A quantum dot of 21 unit cubes in three layers

Layer 1:
A B ·
C D E
F G H

Layer 2:
I J ·
K L ·
M N O

Layer 3:
P Q ·
R S ·
T U ·

Layers are stacked along z, with x to the right and y up the page. Bound the lowest eigenvalue λ of the continuum −∇² in the union of A to U, with ψ = 0 on its surface. Is the seven-point finite-difference eigenvalue a bound here?

Bounds are rounded outwards (lower ones down, upper ones up). Gaps come from the printed bounds.

Enlarging the dot lowers λ, so the enclosing 3×3×3 box gives λ ≥ π²(1/9 + 1/9 + 1/9) ≥ 3.289. The ball of the same volume 21, with a radius just under 1.7115, lies lower too (Faber–Krahn), so λ ≥ π²/1.7115² ≥ 3.369. Along a wall-to-wall chord of length ℓ, the kinetic energy is at least π²/ℓ² per unit probability. Summed over the axis-parallel chords through a point, 1/ℓ² is 1/9 + 1/9 + 1/9 = 1/3 in C, D, F, G, M and N; 1/9 + 1/9 + 1/4 = 17/36 in A, B, I, J, K, L, P, Q, R, S, T and U; 1/9 + 1/4 + 1/4 = 11/18 in H; 1/9 + 1/4 + 1 = 49/36 in E and O. So λ ≥ π²/3 ≥ 3.289.

A plane section, which costs at least its own lowest level (certified separately), can replace two of the chords. Each cube then pays for its section and for the chord normal to it.

normal | sections and their lower bounds | a cheapest cube | λ ≥
x | ACFIKMPRT, BDGJLNQSU 2.19; EHO 9.58 | C: 2.19 + π²/9 | 3.28
y | FGHMNOTU 2.72; CDEKLRS 3.47; ABIJPQ 3.56 | F: 2.72 + π²/9 | 3.81
z | ABCDEFGH 2.72; IJKLMNO 3.47; PQRSTU 3.56 | A: 2.72 + π²/9 | 3.81

The inscribed 2×3×3 box ABCDFGIJKLMNPQRSTU gives λ ≤ 17π²/36 ≤ 4.661. A better trial state mixes the normalized ground states of three boxes, each extended by zero: u₁ on ABCDFGIJKLMNPQRSTU (2×3×3, level 4.661), u₂ on CDEFGH (3×2×1, level 13.44) and u₃ on FGHMNO (3×1×2, level 13.44). Where they overlap, (∫uᵢuⱼ, ∫∇uᵢ·∇uⱼ) is (0.235, 0.774) for u₁u₂ and u₁u₃; (0.360, 2.18) for u₂u₃. These are rounded to the safe side, and ψ = 25u₁ + u₂ + u₃ has ∫ψ² ≥ 651.22 and ∫|∇ψ|² ≤ 3021.765, so λ ≤ 4.641.

Hersch's method gives each shared face its own number p, and adds p∫ψ² over that face to the energy on one side and −p∫ψ² on the other, which changes nothing in total. Each cube then separates into intervals with these Robin coefficients at their ends (∞ at walls), and λ is at least the lowest cube's level. The table gives each interval's two coefficients and its ground state, with rounded constants and coordinates measured within the cube, and adds up the exact levels, each rounded down.

cube | x ends: ground state | y | z | level ≥
A | (∞, −0.12): sin(1.49x) | (−0.64, ∞): sin(1.00(1−y)) | (∞, −0.55): sin(1.11z) | 2.221 + 1.005 + 1.234 = 4.460
B | (0.12, ∞): sin(1.64(1−x)) | (−0.88, ∞): sin(0.593(1−y)) | (∞, −0.48): sin(1.19z) | 2.701 + 0.351 + 1.407 = 4.459
C | (∞, −0.11): sin(1.50x) | (0.55, 0.64): cos(1.04y − 0.49) | (∞, −0.59): sin(1.06z) | 2.242 + 1.079 + 1.133 = 4.454
D | (0.11, 2.73): sin(1.23(1−x) + 0.42) | (0.39, 0.88): cos(1.05y − 0.36) | (∞, −0.3): sin(1.35z) | 1.524 + 1.106 + 1.829 = 4.459
E | (−2.73, ∞): sinh(2.71(1−x)) | (−0.26, ∞): sin(1.39(1−y)) | (∞, ∞): sin(πz) | −7.321 + 1.918 + 9.869 = 4.466
F | (∞, −0.21): sin(1.42x) | (∞, −0.55): sin(1.11y) | (∞, −0.55): sin(1.11z) | 2.028 + 1.234 + 1.234 = 4.496
G | (0.21, 1.44): cos(1.10x − 0.19) | (∞, −0.39): sin(1.27y) | (∞, −0.39): sin(1.27z) | 1.219 + 1.622 + 1.622 = 4.463
H | (−1.44, ∞): sinh(1.20(1−x)) | (∞, 0.26): sin(1.72y) | (∞, 0.26): sin(1.72z) | −1.442 + 2.961 + 2.961 = 4.480
I | (∞, −0.02): sin(1.56x) | (−0.66, ∞): sin(0.976(1−y)) | (0.55, 0.64): cos(1.04z − 0.49) | 2.427 + 0.953 + 1.079 = 4.459
J | (0.02, ∞): sin(1.58(1−x)) | (−0.67, ∞): sin(0.963(1−y)) | (0.48, 0.64): cos(1.01z − 0.44) | 2.507 + 0.927 + 1.018 = 4.452
K | (∞, −0.13): sin(1.48x) | (0.59, 0.66): cos(1.06y − 0.51) | (0.59, 0.66): cos(1.06z − 0.51) | 2.200 + 1.129 + 1.129 = 4.458
L | (0.13, ∞): sin(1.65(1−x)) | (0.3, 0.67): cos(0.933y − 0.31) | (0.3, 0.67): cos(0.933z − 0.31) | 2.720 + 0.871 + 0.871 = 4.462
M | (∞, −0.11): sin(1.50x) | (∞, −0.59): sin(1.06y) | (0.55, 0.64): cos(1.04z − 0.49) | 2.242 + 1.133 + 1.079 = 4.454
N | (0.11, 2.73): sin(1.23(1−x) + 0.42) | (∞, −0.3): sin(1.35y) | (0.39, 0.88): cos(1.05z − 0.36) | 1.524 + 1.829 + 1.106 = 4.459
O | (−2.73, ∞): sinh(2.71(1−x)) | (∞, ∞): sin(πy) | (−0.26, ∞): sin(1.39(1−z)) | −7.321 + 9.869 + 1.918 = 4.466
P | (∞, 0): sin(πx/2) | (−0.64, ∞): sin(1.00(1−y)) | (−0.64, ∞): sin(1.00(1−z)) | 2.467 + 1.005 + 1.005 = 4.477
Q | (0, ∞): cos(πx/2) | (−0.64, ∞): sin(1.00(1−y)) | (−0.64, ∞): sin(1.00(1−z)) | 2.467 + 1.005 + 1.005 = 4.477
R | (∞, −0.02): sin(1.56x) | (0.55, 0.64): cos(1.04y − 0.49) | (−0.66, ∞): sin(0.976(1−z)) | 2.427 + 1.079 + 0.953 = 4.459
S | (0.02, ∞): sin(1.58(1−x)) | (0.48, 0.64): cos(1.01y − 0.44) | (−0.67, ∞): sin(0.963(1−z)) | 2.507 + 1.018 + 0.927 = 4.452
T | (∞, −0.12): sin(1.49x) | (∞, −0.55): sin(1.11y) | (−0.64, ∞): sin(1.00(1−z)) | 2.221 + 1.234 + 1.005 = 4.460
U | (0.12, ∞): sin(1.64(1−x)) | (∞, −0.48): sin(1.19y) | (−0.88, ∞): sin(0.593(1−z)) | 2.701 + 1.407 + 0.351 = 4.459

Hence λ ≥ 4.452, set by J and S, which beats the planes' 3.81. Subdividing tightens this. Each row below uses the optimal p on its grid for the lower bound, and Rayleigh–Ritz with piecewise triquadratic functions for the upper one. Graded parts grow as 1:3:5 from both ends.

parts per side | numbers p | functions | lower | upper | gap/upper | time
1 | 38 | 85 | 4.460 | 4.594 | 2.9% | 10 ms
2 equal | 404 | 979 | 4.498 | 4.560 | 1.4% | 50 ms
4 equal | 3632 | 9223 | 4.524 | 4.553 | 0.64% | 1.1 s
4 graded | 3632 | 9223 | 4.531 | 4.551 | 0.44% | 1.0 s
6 graded | 12708 | 32795 | 4.5400 | 4.5494 | 0.21% | 13 s

On a box, the seven-point Laplacian always underestimates λ. On this region it gives, in floating point:

spacing | inner points | eigenvalue | verdict
1/2 | 85 | 4.4477 | too low
1/3 | 368 | 4.5190 | too low
1/4 | 979 | 4.5394 | too low
1/6 | 3689 | 4.5502 | too high
1/8 | 9223 | 4.5523 | too high

It errs on both sides, so it is no bound of either kind.